Gap between bands 1 and 2 in the continuum model of graphene twisted by 1.5°

Write wave vectors in the basis of two unit moiré reciprocal vectors, the second 60° anticlockwise of the first, so that G has integer entries and K = (1/3, 1/3). In one valley and in meV, layer 1 has 450 σ·p with p = k + G + K, and layer 2 has 450 σ·p with p = k + G − K. Tunnelling from 2 to 1 is T = Σ (90 + 110 σ·n) exp(iq·r), over q = (−1/3, −1/3), (2/3, −1/3), (−1/3, 2/3), where n is q's direction turned anticlockwise by 90°. Number the bands in order as …, −1, 1, …, continuing from the bare cones. Bound Δ = min E₂(k) − max E₁(k).

Bounds, including those on ‖W‖ and |k| below, are rounded outwards (lower ones down, upper ones up). Percentages and bounds on Δ come from the printed numbers.

T is 90 times one sum of three phases on its diagonal, and 110 times two others off it, and the three sums' squared sizes add up to 9. So W, which is all of H but the kinetic term, has ‖W‖ ≤ 3√(90² + 110²) ≤ 427.

H has no lowest level, so a truncated matrix A gives no bound by itself. In the window |E| < 210, and for |k| ≤ 0.578, an omitted wave keeps a margin d = 450(|G ± K| − 0.578) − 427 − 210. If every d is positive, the omitted block of H − E has an inverse between ±1/d, even while W is being switched on. So by the Schur complement, with N states kept, bands 1 and 2 lie between levels N/2 + 1 and N/2 + 2 of A − R and the same levels of A + R, where R = Σ W|p⟩⟨p|W/d over the omitted states. A bound counts only if it falls inside the window. Where a coarse search puts the edges:

states | least d | E₁ at Γ, in A | certified | E₂ at (1/12, −1/12), in A | certified
24 | 450(√(7/3) − 0.578) − 637 ≈ −210 | 56.72 | no bound | 82.19 | no bound
48 | 450(√(13/3) − 0.578) − 637 ≈ 40 | 55.34 | [16, 67] | 80.81 | [44, 90]
108 | 450(√(25/3) − 0.578) − 637 ≈ 402 | 55.312 | [55.308, 55.315] | 80.738 | [80.734, 80.741]

In A, E₁ is too high with 24 or 48 states, and E₂ is too high with 24 or 48 states. Threefold rotations leave 1/3 of the zone, a polygon with corners Γ = (0, 0), M′ = (1/2, −1/2), M = (0, 1/2), K′ = (2/3, −1/3) and K = (1/3, 1/3).

k | bare cones | E₁ | E₂
Γ | 260, 260 | [55.3, 55.4] | [88.3, 88.4]
M′ | 130, 130 | [18.8, 18.9] | [163.1, 163.3]
K | 0, 260 | [−0.1, 0.1] | [172.0, 172.2]
K′ | 0, 260 | [−0.1, 0.1] | [172.0, 172.2]

A is affine in k. On a triangle, the top Ritz value of A + R in the centre's states up to band 1 is convex, and so greatest at a corner. Six triangles give E₁ ≤ 76.2:

corners | top Ritz value there
Γ, M, (1/6, 1/6) | 73.6, 42.4, 27.2
Γ, (1/3, −1/6), K | 76.2, 31.2, 38.6
Γ, M′, (1/3, −1/6) | 73.6, 42.4, 27.2
(1/6, 1/6), M, K | 28.2, 35.2, 8.2
(1/3, −1/6), M′, K′ | 28.2, 35.2, 8.2
(1/3, −1/6), K′, K | 26.7, 27.8, 51.7

For E₂, add to A − R a large multiple of the projector on the centre's states up to band 1. By its rank, the least eigenvalue is still at most the level that bounds E₂. That is concave, and so least at a corner. Six triangles give E₂ ≥ 40.5:

corners | least eigenvalue there
Γ, (0, 1/4), (1/6, 1/6) | 63.1, 83.7, 112.5
Γ, M′, (1/3, −1/6) | 40.5, 131.1, 113.4
Γ, K′, K | 45.2, 130.1, 130.1
(0, 1/4), M, (1/6, 1/6) | 90.1, 151.5, 105.5
(1/6, 1/6), M, K | 110.7, 144.8, 165.6
(1/3, −1/6), M′, K′ | 110.7, 144.8, 165.6

Conversely, E₁ ≥ 55.308 at Γ and E₂ ≤ 80.286 at (0, 7/64), found by the bisection below, so Δ ≤ 24.978. The slack is the distance to that, as a share of its size. Now bisect the worst cell repeatedly, each half keeping its parent's bound if that is better.

triangles | max E₁ ≤ | min E₂ ≥ | Δ ≥ | slack | time
6 + 6 | 76.2 | 40.5 | −35.7 | 243% | 0.2 s
24 + 24 | 57.7 | 77.8 | 20.1 | 20% | 0.9 s
100 + 100 | 55.315 | 80.250 | 24.935 | 0.17% | 3.9 s

So 24.935 ≤ Δ ≤ 24.978 meV. Discarding the cells whose bounds rule them out puts the maximum within 0.0091 of Γ and the minimum within 0.047 of (0, 7/64), up to symmetry, so the gap is indirect.